Free energy of the Blume–Emery–Griffiths model on the edge-decorated honeycomb lattice

The infinite edge-decorated honeycomb lattice has sites A to E in each cell (x,y). The bonds are A–B, A–C, A–E(0,−1), B–D(−1,0), C–D, D–E and their translates, where a bare letter means cell 0. Each site has a spin σ = +1, 0 or −1. The Boltzmann weight has a factor (2/3)^(σᵢσⱼ) · (4/3)^(σᵢ²σⱼ²) for each bond and 3^(σᵢ²) for each site. Z sums these weights on a box of N sites with free boundaries. Bound p = lim (ln Z)/N, which is −βf per site.

Bounds are rounded outwards (lower ones down, upper ones up). Gaps and percentages come from the printed numbers.

Give the states +, 0, − independent probabilities (6/13, 1/13, 6/13) on A and D; (5/11, 1/11, 5/11) on B, C and E. By Gibbs–Bogoliubov, p is at least any state's entropy plus its mean log weight, here 0.9253 + (144/143) ln(4/3) + 0.9147 ln 3, so p ≥ 2.2198.

Order the sites by y, then x, then letter, and write the weight as a product of one factor W per site, which depends on that site and on a few earlier ones, its shield. Summing over the last site turns its W into a number R(shield), and so on backwards, so each site multiplies Z by between min R and max R. Moving a positive factor from some sites in one W to their translates in another leaves p unchanged, and can make R more even. Each site is numbered 0, and its shield 1, 2, … is the first k of its list, but always includes those before the semicolon, with which it interacts.
A: E(0,−1); D(−1,0), E(1,−1), E(−1,0), E(2,−1), E(−2,0)
B: A, D(−1,0);
C: A; E(1,−1), E(−1,0), E(2,−1), E(−2,0), E(3,−1)
D: C; E(1,−1), E(−1,0), E(2,−1), E(−2,0), E(3,−1)
E: D; E(−1,0), E(2,−1), E(1,−1), E(−2,0), E(3,−1)
Shield states are listed up to reversing all spins.

With nothing moved, only the sites that interact with site 0 matter.
A: W = (2/3)^(σ₀σ₁) · (4/3)^(σ₀²σ₁²) · 3^(σ₀²), so R(+) = 8/3 + 1 + 6 = 29/3, R(0) = 2×3 + 1 = 7.
B: W = (2/3)^(σ₀σ₁ + σ₀σ₂) · (4/3)^(σ₀²σ₁² + σ₀²σ₂²) · 3^(σ₀²), so R(++) = 64/27 + 1 + 12 = 415/27, R(+0) = R(0+) = 8/3 + 1 + 6 = 29/3, R(+−) = 2×16/3 + 1 = 35/3, R(00) = 2×3 + 1 = 7.
C: W = (2/3)^(σ₀σ₁) · (4/3)^(σ₀²σ₁²) · 3^(σ₀²), so R(+) = 8/3 + 1 + 6 = 29/3, R(0) = 2×3 + 1 = 7.
D: W = (2/3)^(σ₀σ₁) · (4/3)^(σ₀²σ₁²) · 3^(σ₀²), so R(+) = 8/3 + 1 + 6 = 29/3, R(0) = 2×3 + 1 = 7.
E: W = (2/3)^(σ₀σ₁) · (4/3)^(σ₀²σ₁²) · 3^(σ₀²), so R(+) = 8/3 + 1 + 6 = 29/3, R(0) = 2×3 + 1 = 7.
Hence 7 × 7 × 7 × 7 × 7 ≤ e^(5p) ≤ 29/3 × 415/27 × 29/3 × 29/3 × 29/3, and 1.945 ≤ p ≤ 2.362.

At k = 1, move factors from 1 of A to 0 of E; 1 of B to 0 of A; 2 of B to 0 of D; 1 of C to 0 of A; 1 of D to 0 of C and 1 of E to 0 of D.
A: W = (2/3)^(σ₀σ₁) · (4/3)^(σ₀² + σ₀²σ₁²) · 3^(σ₀²) · (5/7)^(−σ₀² + σ₁²), so R(+) = 32/9 + 5/7 + 8 = 773/63, R(0) = 2×28/5 + 1 = 61/5.
B: W = (2/3)^(σ₀σ₁ + σ₀σ₂) · (4/3)^(σ₀²σ₁² + σ₀²σ₂² − σ₁² − σ₂²) · 3^(σ₀²), so R(++) = 4/3 + 9/16 + 27/4 = 415/48, R(+0) = R(0+) = 2 + 3/4 + 9/2 = 29/4, R(+−) = 2×3 + 9/16 = 105/16, R(00) = 2×3 + 1 = 7.
C: W = (2/3)^(σ₀σ₁) · (4/3)^(σ₀²σ₁²) · 3^(σ₀²) · (5/7)^(−σ₀² + σ₁²), so R(+) = 8/3 + 5/7 + 6 = 197/21, R(0) = 2×21/5 + 1 = 47/5.
D: W = (2/3)^(σ₀σ₁) · (4/3)^(σ₀² + σ₀²σ₁²) · 3^(σ₀²) · (5/7)^(−σ₀² + σ₁²), so R(+) = 32/9 + 5/7 + 8 = 773/63, R(0) = 2×28/5 + 1 = 61/5.
E: W = (2/3)^(σ₀σ₁) · (4/3)^(σ₀²σ₁²) · 3^(σ₀²) · (7/5)^(σ₀² − σ₁²), so R(+) = 8/3 + 5/7 + 6 = 197/21, R(0) = 2×21/5 + 1 = 47/5.
Hence 61/5 × 105/16 × 197/21 × 61/5 × 197/21 ≤ e^(5p) ≤ 773/63 × 415/48 × 47/5 × 773/63 × 47/5, and 2.272 ≤ p ≤ 2.331.

At k = 2, move factors from 1 of A to 0 of E; 1 of B to 0 of A; 2 of B to 0 of D; 1 of C to 0 of A; 1 of D to 0 of C; 1 of E to 0 of D; 1,2 of A to 2,0 of D; 1,2 of B to 0,2 of A and 1,2 of D to 0,2 of C.
A: W = (2/3)^(σ₀σ₁) · (4/3)^(σ₀²σ₁²) · 3^(σ₀²) · (22/31)^(σ₁²) · (18/13)^(σ₀²) · (25/18)^(σ₀²) · (21/20)^(σ₁σ₂) · (31/27)^(σ₀σ₂), so R(++) = 4.387 + 0.745 + 7.489 = 12.621, R(+0) = 3.639 + 0.710 + 8.189 = 12.538, R(+−) = 3.019 + 0.676 + 8.954 = 12.649, R(0+) = 6.624 + 1 + 5.025 = 12.649, R(00) = 2×5.769 + 1 = 12.538.
B: W = (2/3)^(σ₀σ₁ + σ₀σ₂) · (4/3)^(σ₀²σ₁² + σ₀²σ₂²) · 3^(σ₀²) · (13/18)^(σ₁² + σ₂²) · (27/31)^(σ₁σ₂), so R(++) = 1.0769 + 0.4543 + 5.4516 = 6.9828, R(+0) = R(0+) = 1.92593 + 0.72222 + 4.33333 ≈ 6.9815, R(+−) = 2×3.1940 + 0.5989 = 6.9869, R(00) = 2×3.0000 + 1 = 7.0000.
C: W = (2/3)^(σ₀σ₁) · (4/3)^(σ₀²σ₁²) · 3^(σ₀²) · (18/25)^(σ₁²) · (31/22)^(σ₀²) · (57/56)^(σ₀σ₂), so R(++) = 2.753766 + 0.720000 + 5.980478 ≈ 9.4542, R(+0) = 2.70545 + 0.72000 + 6.08727 ≈ 9.5127, R(+−) = 2.6580 + 0.7200 + 6.1960 = 9.5740, R(0+) = 4.3028 + 1 + 4.1531 = 9.4559, R(00) = 2×4.22727 + 1 ≈ 9.4545.
D: W = (2/3)^(σ₀σ₁) · (4/3)^(σ₀²σ₁²) · 3^(σ₀²) · (18/13)^(σ₀²) · (22/31)^(σ₁²) · (67/48)^(σ₀²) · (20/21)^(σ₀σ₂) · (56/57)^(σ₁σ₂), so R(++) = 3.4223 + 0.6972 + 8.4894 ≈ 12.609, R(+0) = 3.6576 + 0.7097 + 8.2295 ≈ 12.597, R(+−) = 3.909 + 0.722 + 7.978 = 12.609, R(0+) = 5.522 + 1 + 6.088 = 12.610, R(00) = 2×5.798 + 1 = 12.596.
E: W = (2/3)^(σ₀σ₁) · (4/3)^(σ₀²σ₁²) · 3^(σ₀²) · (31/22)^(σ₀²) · (48/67)^(σ₁²), so R(++) = R(+0) = R(+−) = 1984/737 + 48/67 + 4464/737 = 6976/737, R(0+) = R(00) = 2×93/22 + 1 = 104/11.
Hence, rounding outwards, 12.537 × 6.9814 × 9.4542 × 12.596 × 104/11 ≤ e^(5p) ≤ 12.649 × 7.0000 × 9.5740 × 12.610 × 6976/737, and 2.2996 ≤ p ≤ 2.3050.

Next, arbitrary moved factors are optimized for each side separately, the lower one by a local search. The upper bound is then the Markov entropy decomposition, which replaces the entropy per site by that of a site given its shield. Gaps are relative to Δ = p − 1.9845, the gain over uniformly random states, which is 0.318 at the midpoint of the best bounds.
k | shield states | p ≥ | p ≤ | gap/Δ | time
1 | 13 | 2.275 | 2.328 | 17% | 0.1 s
2 | 25 | 2.3016 | 2.3041 | 0.79% | 0.2 s
3 | 61 | 2.30267 | 2.30298 | 0.097% | 0.2 s
4 | 169 | 2.302810 | 2.302846 | 0.011% | 0.3 s
5 | 493 | 2.3028254 | 2.3028300 | 0.0014% | 0.8 s
6 | 1,465 | 2.30282743 | 2.30282797 | 0.00017% | 7 s

The Bethe approximation, 2.30282677, lies 0.00021% of Δ below the best lower bound. At k = 5, the upper bound is 2.362 with nothing moved, 2.3272 with one-site factors, 2.3028319 with pairs and 2.3028300 with triples, as with all factors.

The local distribution that attains the k = 6 upper bound has, uncertified, ⟨σᵢσⱼ⟩ = −0.335, ⟨σᵢ²σⱼ²⟩ = 0.871 and ⟨σᵢ²⟩ = 0.931, against 0, 0.839 and 0.915 in the product state. With the weight 3^(σᵢ²) changed to w^(σᵢ²), w = 500/167 gives p ≤ 2.30096889 and w = 1503/500 gives p ≤ 2.30468733. As p is convex in ln w, with slope ⟨σᵢ²⟩, chords to p ≥ 2.30282743 prove 0.93019 ≤ ⟨σᵢ²⟩ ≤ 0.93088, averaged over sites.